Delsarte–Yudin and Cohn–Woo three-point bounds for 28 particles on the sphere S⁷ with the logarithmic repulsion −ln r

N = 28 classical particles lie on the unit sphere in ℝ⁸, and r is the chord between two. The energy E sums −ln r over all 378 pairs, and E₀ is its minimum.

Bounds are rounded outwards (lower ones down, upper ones up). The percentages that pairs and triples leave or close come from the printed bounds.

With t = x·y = 1 − r²/2, a pair has f(t) = −½ ln(2 − 2t). The zonal polynomials of S⁷ are P₁ = t, P₂ = (8t² − 1)/7, P₃ = (10t³ − 3t)/7, P₄ = (40t⁴ − 20t² + 1)/21, … By the addition theorem, each structure factor S_k = 1 + (1/14) Σ_pairs P_k(t) is a sum of squares. For h = Σ c_k P_k,
E = 392 c₀ − 14 h(1) + Σ_pairs (f − h) + 14 Σ_(k≥1) c_k S_k,
so E₀ ≥ 392 c₀ − 14 h(1) if h ≤ f and c₁, c₂, … ≥ 0.

Where should h touch f? The uniform moments are ⟨t^j⟩ = 0, 1/8, 0, 3/80, … If S₁ to S_m vanished, a particle's 27 partners would have Σ t^j = 28⟨t^j⟩ − 1 = −1, 5/2, −1, 1/20, … up to j = m. Rule m, the Gauss or Radau quadrature for these sums, puts w partners at each root t of a polynomial. As f's derivatives are nonnegative, its Hermite interpolant there is an h ≤ f. Each has c_k ≥ 0, and proves E₀ ≥ 14 Σ w f. The last column is the rule's own 1 + Σ w P_(m+1)(t), which no real configuration can make negative. All entries are calculated from the unrounded t and w.
m | polynomial | t (w) | f(t) | lower bound | S_(m+1)
1 | 27t + 1 | −1/27 (27) | −0.3648 | −137.88 | −2.8
2 | (t + 1)(52t − 3) | −1 (2.42), 0.058 (24.58) | −0.6931, −0.3169 | −132.52 | −2.0
3 | 38t² + 14t − 3 | −0.520 (7.59), 0.152 (19.41) | −0.5560, −0.2643 | −130.8786 | 0.98
At m = 4 the rule needs w = −5.6 at t = −1. Rule 3 has S₅ = 1.9, S₆ = 0.89, S₇ = 0.53, S₈ = 1.1, S₉ = 1.2, and nothing negative up to k = 16, so by duality those degrees add nothing.

For an explicit h of degree 3, round the nodes to −0.5, −0.5, 0.15, 0.15 (doubled where h is tangent). Calculated unrounded and shown to 7 decimals, f's divided differences are
order 0: −0.5493061, −0.5493061, −0.2653141, −0.2653141
order 1: 0.3333333, 0.4369108, 0.5882353
order 2: 0.1593499, 0.2328069
order 3: 0.1130107
h = −0.5493061 + 0.3333333(t + 0.5) + 0.1593499(t + 0.5)² + 0.1130107(t + 0.5)²(t − 0.15)
= −0.3470399 + 0.5039844t + 0.2554091t² + 0.1130107t³
= −0.3151138 + 0.5378876 P₁ + 0.2234829 P₂ + 0.0791075 P₃.
Here f − h = (t + 0.5)²(t − 0.15)² f⁽⁴⁾(ξ)/24 ≥ 0, h(1) = 0.5253642 and E₀ ≥ −130.880.

Could real particles follow rule 3? Call its shells A, B. The polynomials ℓ_a = Σ ℓ_ak P_k that are 1 on shell a and 0 on the others are 0.2259 − 1.4882 P₁, 0.7741 + 1.4882 P₁. Sums of their products would be uniform averages, so a pair in shell c, at t, would carry 28 Σ ℓ_ak ℓ_bk P_k(t)/n_k − ℓ_a(1)δ_bc − ℓ_b(1)δ_ac triangles with the other sides a and b, where n_k = 1, 8 counts harmonics. The table uses the unrounded t and ℓ.
ab on c | Gram determinant | count
AA on A | −0.093 | −0.079
AB on A | 0.518 | 6.666
BB on A | 0.659 | 12.748
AA on B | 0.518 | 2.605
AB on B | 0.659 | 4.982
BB on B | 0.938 | 13.432
The count is negative for AA on A. About one particle, each of its B partners would see others at azimuthal cosines −0.556 (×4.982), 0.132 (×13.432), so (from the unrounded values) their structure factors on S⁶ would start 0, 0, 0.26, 1.15, 1.79, 0.77.

For three distinct particles x, y, z let u = x·y, v = x·z, p = y·z − uv and q = (1 − u²)(1 − v²). The zonal polynomials of the azimuths about x become Q₀ = 1, Q₁ = p, Q₂ = (7p² − q)/6, Q₃ = (3p³ − pq)/2, Q₄ = (33p⁴ − 18p²q + q²)/16, Q₅ = (143p⁵ − 110p³q + 15pq²)/48, … Averaged over triples, M_k[i, j] = 26⟨u^i v^j Q_k⟩ + ⟨u^(i+j) (1 − u²)^k⟩ is positive semidefinite, by the same addition theorem, and the Gram determinant requires q ≥ p². A semidefinite program adds this up to total degree D, and interval arithmetic verifies its bound.
D | moments | nearest shells t (w) with w > 0.06, uncertified | lower bound | seconds
6 | 22 | −0.52 (7.5), −0.08 (0.2), 0.15 (19.2) | −130.8736 | 0.2
8 | 40 | −0.53 (6.9), −0.3 (0.8), 0.15 (18.4), 0.27 (0.9) | −130.8546 | 0.2
10 | 66 | −0.6 (1.3), −0.51 (6), 0.03 (3.3), 0.17 (16.4) | −130.8516 | 1.3
12 | 101 | −0.68 (0.4), −0.52 (6.8), −0.14 (0.7), 0.13 (10.9), 0.19 (8.2) | −130.8478 | 2.3
14 | 146 | …, −0.57 (2.8), −0.48 (4.6), −0.01 (1.7), 0.16 (17.7), 0.31 (0.2) | −130.8469 | 7.3
16 | 203 | −0.62 (1.1), −0.5 (6.3), −0.06 (1), 0.15 (15.7), 0.21 (2.9) | −130.8452 | 21

The best of 1000 numerical descents has, numerically, 2 kinds of site (24 + 4), with t from −0.667 to 0.291. Its verified energy gives −130.8452 ≤ E₀ ≤ −130.7892. Random positions average −116.55, so the correlation energy (the amount that the upper bound saves) is 14.24. Pairs alone leave 0.63% of the correlation energy. Triples close 5.6% of that at D = 6, 26.8% at D = 8, 30.2% at D = 10, 34.5% at D = 12, 35.5% at D = 14 and 37.4% at D = 16, leaving 0.39%.

At D = 8 the gain over pairs (uncertified) falls to 58% without M₀, 24% without M₁ and 49% without M₂. It stays above 95% without any one of q ≥ p², M₃ and M₄. At D = 16, S₁ to S₅ are 0, 0.00058, 0.0039, 1.0, 1.8 in the relaxed optimum (where 0 means under 10⁻⁴) and 0, 0.0027, 0.00049, 1.1, 1.7 in the trial. On the trial, the certificate's slack comes from penalized triangles (55%), M₃ (27%), M₂ (16%) and smaller terms (2%). No pair's slack can exceed the gap, so interval bounds on it show that a ground state has every r ≥ 0.24.